Temple's bound for HeH₅⁶⁺ as a piece of the diamond lattice

Nuclei 1–6, of charges 1, 1, 1, 1, 1, 2, are fixed at (0,1,3), (1,0,2), (2,1,1), (3,0,0), (3,2,2) and (4,3,1), in units of 1.5/√3. An electron in ℝ³, at distances r₁, …, r₆ from them, has H = −½Δ − 1/r₁ − … − 1/r₅ − 2/r₆ in atomic units. We enclose its ground energy E from a trial function's mean ⟨H⟩ and variance σ².

Bounds are rounded outwards (lower ones down, upper ones up), and gaps come from the printed numbers. Each basis's ⟨H⟩ and Eckart's numerator are rounded up, and ρ and Eckart's denominator down.

The point group is C₁, and no two sites are equivalent. The distances, which the sums use unrounded, are
site | to 1 | to 2 | to 3 | to 4 | to 5 | to 6 | others' charge/distance, summed | ⟨H⟩ in its 1s orbital
1 | 0 | 1.5 | 2.45 | 3.77 | 2.87 | 4.24 | 2.16 | −2.56
2 | 1.5 | 0 | 1.5 | 2.45 | 2.45 | 3.77 | 2.68 | −2.99
3 | 2.45 | 1.5 | 0 | 1.5 | 1.5 | 2.45 | 3.22 | −3.44
4 | 3.77 | 2.45 | 1.5 | 0 | 2.45 | 2.87 | 2.44 | −2.83
5 | 2.87 | 2.45 | 1.5 | 2.45 | 0 | 1.5 | 3.16 | −3.39
6 | 4.24 | 3.77 | 2.45 | 2.87 | 1.5 | 0 | 1.92 | −3.92

If ρ is at most the next level, then ⟨(H−E)(H−ρ)⟩ ≥ 0, so E ≥ ⟨H⟩ − σ²/(ρ − ⟨H⟩) once ⟨H⟩ < ρ. Birman–Schwinger with N Sturmian shells on each of the 6 sites and a bounded tail certifies these floors under the first three levels:
N | lowest | second | third | time
2 | −6.74 | −4.83 | −4.65 | 20 ms
4 | −4.75 | −3.79 | −3.21 | 50 ms
6 | −4.28 | −3.67 | −2.99 | 0.2 s
8 | −4.157 | −3.629 | −2.932 | 2.0 s
So take ρ = −3.63.

As a first trial function u, add up
e^(−2.5r₂²);
e^(−0.3r₃²) + 2e^(−2.5r₃²);
e^(−2.5r₄²);
e^(−0.3r₅²) + 3e^(−2.5r₅²);
e^(−0.3r₆²) + 10e^(−2.5r₆²).
With T = −½Δ and V = T − H, normalized u has ⟨T⟩ = 1.331, ⟨V⟩ = 5.204, ‖Tu‖² = 6.58, 2⟨Tu,Vu⟩ = 22.49 and ⟨V²⟩ = 34.73. So ⟨H⟩ is in [−3.874, −3.873] and σ² = ‖Hu‖² − ⟨H⟩² ≈ 6.58 − 22.49 + 34.73 − 15.00, from unrounded integrals, is at most 3.82, which gives E ≥ −3.874 − 3.82/0.243 ≥ −19.6.

Now give each site Gaussians with exponents 0.06×2.5ʲ, j = 0–31 for s, 1–10 for p, 1–6 for d and 2–4 for f; the interval integrals take 15 s. Temple uses the Ritz vector, and Lehmann's bound is Temple's maximized over the basis, which grows in j or in angular momentum, whichever gives the smaller σ². The split is the percentage of σ² within 0.08 of a site, from 0.08 to 0.8, and beyond 0.8 (uncertified).
basis | size | ⟨H⟩ | σ² ≤ | split | Temple | Lehmann | its gap/(−E)
s, j≤3 | 24 | −3.865 | 2.08 | 38/52/10 | −12.72 | −9.90 | 148%
sp, j≤3 | 78 | −3.904 | 2.00 | 41/52/7 | −11.21 | −8.43 | 111%
spd, j≤3 | 168 | −3.917 | 2.17 | 42/51/7 | −11.48 | −8.33 | 108%
spdf, j≤3 | 252 | −3.932 | 2.34 | 44/50/6 | −11.69 | −8.18 | 104%
spdf, j≤6 | 456 | −4.069 | 2.38 | 88/12/<1 | −9.50 | −5.85 | 44%
spdf, j≤10 | 552 | −4.076 | 0.510 | 100/<1/<1 | −5.22 | −4.50 | 10%
spdf, j≤15 | 582 | −4.0760 | 0.0540 | 100/<1/<1 | −4.198 | −4.150 | 1.8%
spdf, j≤20 | 612 | −4.0760 | 0.00556 | 99/<1/1 | −4.089 | −4.088 | 0.29%
spdf, j≤25 | 642 | −4.07609 | 0.000624 | 90/5/5 | −4.0775 | −4.0775 | 0.035%
spdf, j≤31 | 678 | −4.076092 | 0.000104 | 41/28/31 | −4.07633 | −4.07629 | 0.0049%
In the last row Temple's bound is 0.000104/0.446 ≈ 0.00023 under ⟨H⟩, and beats the Sturmian floor −4.157.

Raising the top exponent from 55879 to 5.5×10⁶ divides σ² by 9.7 and lifts Temple's bound by 0.11, while the unrounded ⟨H⟩ moves by 4×10⁻⁸. A missing cusp costs variance in proportion to (charge × ψ)² at the site. The best ψ has |ψ| = 0.017 at {1}, |ψ| = 0.060 at {2}, |ψ| = 0.23 at {3}, |ψ| = 0.070 at {4}, |ψ| = 0.39 at {5} and |ψ| = 1.3 at {6}, which, counting every site, predicts shares of <1%, <1%, 1%, <1%, 2% and 97%; within 0.08 of the sites, the row spdf, j≤15 has <1%, <1%, 1%, <1%, 2% and 97%. In the row spdf, j≤6, Lehmann's vector cuts Temple's error, measured from −4.076092, 3.1-fold although only 53% of it is the wanted state; 46% is the last row's second Ritz state, at −3.59.

Leaving out some of the 678 functions moves the two unrounded bounds as follows:
left out | ⟨H⟩ rises by | Lehmann falls by
j>10 | 3.4×10⁻⁵ | 0.42
exponents up to 0.15 | 1.6×10⁻⁶ | 1.4×10⁻⁵
p | 0.0015 | 0.036
d | 0.00048 | 0.0092
f | 3.6×10⁻⁵ | 0.00080
those on {1} | 1.7×10⁻⁵ | 0.00033
those on {2} | 0.00017 | 0.0012
those on {3} | 0.0027 | 0.0064
those on {4} | 0.00024 | 0.0029
those on {5} | 0.0083 | 0.11
those on {6} | 0.17 | 0.17

The second level's floor from N = 2, −4.83, is under E itself and can't serve as ρ. With ρ = −3.79 from N = 4, Temple's last gap would be 0.00036 in place of 0.00023. Lehmann's method with two levels under ρ = −2.94 gives E ≥ −4.07617. Its floor for the second level, with the second Ritz value, puts that level in [−3.591085, −3.591018], which is [0.48500, 0.48516] above E. By Eckart's inequality, at most (⟨H⟩ − E)/(ρ − E) ≤ 7.8×10⁻⁵/0.446 ≤ 0.00018 of the last Ritz vector's squared norm lies outside the true state. Altogether −4.07617 ≤ E ≤ −4.076092.